Casimir bounds for Fe₁₃ as a 13-site fragment of the face-centred cubic lattice

All 13 sites are Fe³⁺ (s = 5/2). H = Σ J Sᵢ·Sⱼ over 20 bonds (model values, cm⁻¹):
J = 50 on 3–6, 3–7, 4–8, 5–9, 6–10, 7–10
J = 20 on 1–3, 1–6, 1–7, 1–10, 2–5, 2–6, 2–12, 4–7, 5–12, 6–9, 7–11, 8–11, 8–13, 11–13
Bound E₀, the lowest of its 1.3×10¹⁰ energies, by splitting H into solvable pieces.

Bounds, including those in the coupled state's steps, are rounded outwards (lower ones down, upper ones up). Gaps, the slack and its shares come from the printed numbers.

If H is a sum of pieces, E₀ is at least the sum of their lowest eigenvalues. S(A) sums the spins on the sites A, so S(A)² = Σ s(s+1) + 2Σ Sᵢ·Sⱼ. Two such spins of sizes a and b, coupled to c (written a ⊗ b → c), have S(A)·S(B) = [c(c+1) − a(a+1) − b(b+1)]/2. Images are under the 4 symmetries generated by (2 11)(4 9)(5 8)(6 7)(12 13) and (3 10).

Minimizing each bond, E₀ ≥ −14×20×(5/2)×(5/2 + 1) − 6×50×(5/2)×(5/2 + 1) = −5075. That would need S₆·S(1,2,3,9,10) = −5×8.75 = −43.75, below its minimum −33.75.

A star is a site with some of its neighbours. A linear program shares the couplings among stars:
  20 S₆·S(1,2,3,9,10) ≥ −20×(5/2)×(25/2 + 1) = −675; likewise S₇·S(1,3,4,10,11)
  20 S₃·S(1,6,7) ≥ −20×(5/2)×(15/2 + 1) = −425; likewise S₁₀·S(1,6,7)
  20 S₅·S(2,9) ≥ −20×(5/2)×(5 + 1) = −300; likewise S₈·S(4,11)
  10 S₆·S(3,10) ≥ −10×(5/2)×(5 + 1) = −150; likewise S₇·S(3,10)
  20 S₁₂·S(2,5) ≥ −20×(5/2)×(5 + 1) = −300; likewise S₁₃·S(8,11)
  30 S₄·S₈ ≥ −30×(5/2)×(5/2 + 1) = −262.5; likewise S₅·S₉
Pairs in several pieces get their full J: 2×20 + 10 = 50 on 3–6; 30 + 20 = 50 on 4–8 (and pairs equivalent by symmetry). So E₀ ≥ −2×675 − 2×425 − 2×300 − 2×150 − 2×300 − 2×262.5 = −4225. No weights do better: ⟨Sᵢ·Sⱼ⟩ = −6.25 on 1–3, 1–6, 1–7, 1–10, 2–5, 2–6, 4–7, 5–12, 6–9, 7–11, 8–11, 8–13; −8.75 on 2–12, 4–8, 5–9, 11–13; −7.5 on 3–6, 3–7, 6–10, 7–10 obeys all such inequalities at this energy. But it makes S(2,5,12)² = 26.25 + 2×(−2×6.25 − 8.75) = −16.25, below its minimum 0.75.

Adding triangles:
  20 S₆·S(2,3,9,10) ≥ −20×(5/2)×(10 + 1) = −550; likewise S₇·S(3,4,10,11)
  5 S(1,3,6)² ≥ 5×(1/2)×(3/2) = 3.75; likewise S(1,3,7)², S(1,6,10)² and S(1,7,10)²
  10 S(2,5,12)² ≥ 10×(1/2)×(3/2) = 7.5; likewise S(8,11,13)²
  20 S₃·S(6,7) ≥ −20×(5/2)×(5 + 1) = −300; likewise S₁₀·S(6,7)
  50 S₄·S₈ ≥ −50×(5/2)×(5/2 + 1) = −437.5; likewise S₅·S₉
Pairs in several pieces get their full J: 2×10 = 20 on 1–3, 1–6; 2×20 + 10 = 50 on 3–6 (and pairs equivalent by symmetry). Subtract the squares' s(s+1) terms, 120×8.75 = 1050. So E₀ ≥ −2×550 + 4×3.75 + 2×7.5 − 2×300 − 2×437.5 − 1050 = −3595. Bicliques such as S(3,10)·S(1,6,7) gain nothing.

S(A)², S(B)² and S(A)·S(B) commute, so mixed pieces are solvable too, bonded or not:
  20 S₁·S(3,6,7,10) + 15 S(3,6,7,10)² is least at 5/2 ⊗ 2 → 1/2: 20×(−7) + 15×6 = −50
  20 S₆·S(2,3,9,10) ≥ −20×(5/2)×(10 + 1) = −550; likewise S₇·S(3,4,10,11)
  10 S(2,5,12)² ≥ 10×(1/2)×(3/2) = 7.5; likewise S(8,11,13)²
  −30 S₃·S₁₀ ≥ −30×(5/2)×(5/2) = −187.5
  50 S₄·S₈ ≥ −50×(5/2)×(5/2 + 1) = −437.5; likewise S₅·S₉
  −30 S₆·S₇ ≥ −30×(5/2)×(5/2) = −187.5
Pairs in several pieces get their full J: 30 + 20 = 50 on 3–6; 30 − 30 = 0 on 3–10, 6–7 (and pairs equivalent by symmetry). Subtract the squares' s(s+1) terms, 120×8.75 = 1050. So E₀ ≥ −50 − 2×550 + 2×7.5 − 187.5 − 2×437.5 − 187.5 − 1050 = −3435.

Any state's mean energy bounds E₀ from above. A collinear state with 5, 6, 7, 8 down frustrates 1–3, 1–10, 2–12, 11–13 and gives −6×312.5 − 10×125 + 4×125 = −2625. In a coupled state Sᵢ acts as gᵢS(A) (projection theorem), with g = 1 at first. Joining A to B adds the energy K times the product S(A)·S(B), where K = Σ J gᵢgⱼ over the bonds between them:
  Align S(1,7,12) to 15/2: g = 1/3, inner bonds 20×6.25 = 125.
  Align S(2,9) to 5: g = 1/2.
  Align S(3,10) to 5: g = 1/2.
  S(2,9) with S₅, 5 ⊗ 5/2 → 5/2: product (8.75 − 30 − 8.75)/2 = −15, K = 20×(1/2) + 50×(1/2) = 35, energy −525; g scales by (30 − 15)/8.75 = 12/7 and −5/7.
  S₁₁ with S₁₃, 5/2 ⊗ 5/2 → 3: product (12 − 8.75 − 8.75)/2 = −2.75, K = 20, energy −55; g scales by 1/2 and 1/2.
  S₄ with S(11,13), 5/2 ⊗ 3 → 11/2: product (35.75 − 8.75 − 12)/2 = 7.5, K = 0, energy 0; g scales by (8.75 + 7.5)/35.75 = 5/11 and 6/11.
  S(4,11,13) with S₈, 11/2 ⊗ 5/2 → 3: product (12 − 35.75 − 8.75)/2 = −16.25, K = 50×(5/11) + 2×20×(3/11) = 370/11, energy −12025/22; g scales by (35.75 − 16.25)/12 = 13/8 and −5/8.
  S(2,5,9) with S(3,10), 5/2 ⊗ 5 → 15/2: product (63.75 − 8.75 − 30)/2 = 12.5, K = 0, energy 0; g scales by (8.75 + 12.5)/63.75 = 1/3 and 2/3.
  S(2,3,5,9,10) with S₆, 15/2 ⊗ 5/2 → 5: product (30 − 63.75 − 8.75)/2 = −21.25, K = 2×20×(2/7) + 2×50×(1/3) = 940/21, energy −19975/21; g scales by (63.75 − 21.25)/30 = 17/12 and −5/12.
  S(2,3,5,6,9,10) with S(4,8,11,13), 5 ⊗ 3 → 8: product (72 − 30 − 12)/2 = 15, K = 0, energy 0; g scales by (30 + 15)/72 = 5/8 and 3/8.
  S(1,7,12) with S(2…6,8,9,10,11,13), 15/2 ⊗ 8 → 1/2: product (0.75 − 63.75 − 72)/2 = −67.5, K > 15.2726, energy < −1030.90.
So E₀ ≤ 125 − 525 − 55 − 12025/22 − 19975/21 − 1030.90 < −2983.6, with S = 1/2.

method | certified E₀ | relative gap to −3131.8
20 bonds | ≥ −5075.0 | 62%
+ 91 stars | ≥ −4225.0 | 35%
+ 6 triangles | ≥ −3595.0 | 15%
+ 9 bicliques | ≥ −3595.0 | 15%
9 pieces as above | ≥ −3435.0 | 9.7%
best mixed pieces found on pairs, ≤ 6 connected sites, stars or bicliques (0.2 s) | ≥ −3357.5 | 7.2%
SDP, ⟨O†O⟩ ≥ 0 for O linear in the spins (37 moments, <0.1 s) | ≥ −3832.3 | 22%
SDP, O quadratic (1241 moments, 1 s) | ≥ −3149.2 | 0.56%
collinear | ≤ −2625.0 | 16%
coupled | ≤ −2983.6 | 4.7%
matrix-product state (80 multiplets kept, S = 9/2, 10 s) | ≤ −3131.8 | 0

Uncertified ⟨Sᵢ·Sⱼ⟩, averaged over images, in the matrix-product state (coupled state in brackets): −1.69 (−6.64) on 1–3, 0.01 (6.05) on 1–6, −4.42 (−5.97) on 2–5, −5.83 (−4.91) on 2–6, −4.87 (−4.22) on 2–12, −6.95 (−6.86) on 3–6, −5.52 (−6.15) on 4–7, −7.87 (−7.44) on 4–8, −1.55 (0.16) on 5–12. The last split's slack, −3131.8 + 3435 = 303.2, divides among its pieces by how far their means in that state (from unrounded correlations) exceed their minima:
piece | mean | minimum | share with images
20 S₆·S(2,3,9,10) | −505 | −550 | 30%
50 S₄·S₈ | −394 | −437.5 | 29%
10 S(2,5,12)² | 46 | 7.5 | 25%
20 S₁·S(3,6,7,10) + 15 S(3,6,7,10)² | −6 | −50 | 15%
−30 S₆·S₇ | −182.3 | −187.5 | 2%
−30 S₃·S₁₀ | −187.48 | −187.5 | <0.5%
Rounding makes the shares total 101%.